Ground-state energy of a 1:1:1 mixture of point ions with Z = 1, 2 and 3 in 2 dimensions

Classical point ions of the species P, Q and R, with charges Z = 1, 2 and 3, fill a plane in the proportions 1:1:1. The pair energy is Z_i Z_j/r. A rigid background of charge density −1 neutralizes them, so a formula unit takes the area 6. Bound E₀, the infimum of the energy per formula unit PQR over all periodic arrangements, with any cell.

Bounds are rounded outwards (lower ones down, upper ones up). Gaps and other differences come from the printed bounds.

Write 1/r = ∫ exp(−τr²) dτ/√(πτ). Each Gaussian is nonnegative and so is its transform, so it contributes at least the larger of 0 and ½[6π/τ − 14], from the mean density and ΣZ² = 14, before the background removes the first term. They cross at τ = (3/7)π. Integrating gives Onsager's smearing bound, E₀ ≥ −2 × 14 × √(3/7) ≥ −18.331.

Neutral crystals can coexist as thick slabs, and their energies add. The table gives Ewald energies per particle. It has the pure crystals and the best compounds tried (overall or for this composition), whose free parameters are tuned within a range.
formula | structure type | if unmixed | change | value, at most
P | triangular | – | – | −1.960515
Q | triangular | – | – | −5.545176
R | triangular | – | – | −10.187138
PR | checkerboard | −6.073827 | −0.013 | −6.086988
PQR | three-sublattice | −5.897610 | 0.014 | −5.883455
PR₂ | double rows (b/a = 3.83) | −7.444930 | −0.0080 | −7.452925
P₂Q | centred honeycomb | −3.155402 | −0.0011 | −3.156513
P₂R | double rows (b/a = 2.7) | −4.702723 | −0.019 | −4.721784
P₂R | centred honeycomb | −4.702723 | −0.0097 | −4.712446
P₄Q | squares in squares | −2.677447 | −0.00063 | −2.678081
P₄R | squares in squares | −3.605840 | −0.015 | −3.620884
The lowest combination with the right composition is Q + (1/2) R + (1/2) P₂R, with E ≤ −17.7214. Here P₂R is c2mm with a = 1.923 and b/a = 2.703, P at (0, 0.295), R at (0, 0).

More generally, replace each pair energy by a smooth h_ij(r) that is no larger. If the matrix of Fourier transforms ĥ_ij(k) is positive semidefinite, the sum of h over all pairs and self-pairs is a sum of squares over k, so keeping k = 0 alone gives E₀ ≥ [Σ n_i n_j ∫(h_ij − v_ij)/6 − Σ n_i h_ii(0)]/2, where n = 1, 1, 1 and v_ij is the true pair energy. A semidefinite program takes h_ij as a Gaussian-smoothed pair energy plus a polynomial in r² times a Gaussian, and interval arithmetic verifies it. Its dual is the relaxed optimum, a set of neighbour shells (uncertified, and counted only above 0.02 neighbours) that no crystal need have. The table has the nearest shell of the pairs with R. Gaps are relative to the size of the upper bound.
method | R around P | R around Q | R around R | lower bound | gap | seconds (per Gaussian width)
Gaussians | – | – | – | −18.331 | 3.4% | –
degree 3 | 3.27 at 1.50 | 3.76 at 1.71 | 0.72 at 1.89 | −17.7637 | 0.24% | 1.2
degree 7 | 3.15 at 1.47 | 3.04 at 1.69 | 1.09 at 1.86 | −17.7401 | 0.11% | 1.3
degree 15 | 3.24 at 1.47 | 2.9 at 1.69 | 1.06 at 1.85 | −17.7379 | 0.093% | 3.5
degree 25 | 3.24 at 1.47 | 2.9 at 1.69 | 1.05 at 1.85 | −17.7379 | 0.093% | 9.5
So −17.7379 ≤ E₀ ≤ −17.7214. For comparison, Q has 6 Q around Q at 1.52; R has 6 R around R at 1.86; P₂R has 2 P around P at 1.07, 2 R around P at 1.44 and 2 R around R at 1.92.

Do the species mix? For one species with Z = 1 at density 1, the same method proves an energy ε of at least −1.9605158 per particle. By scaling, a fully separated state, whatever its crystals, has E ≥ Σ n Z^(3/2) ε ≥ −17.6929, and the pure crystals above give E ≤ −17.6928. The combination above is lower, so mixing saves between 0.0285 and 0.0451 per formula unit.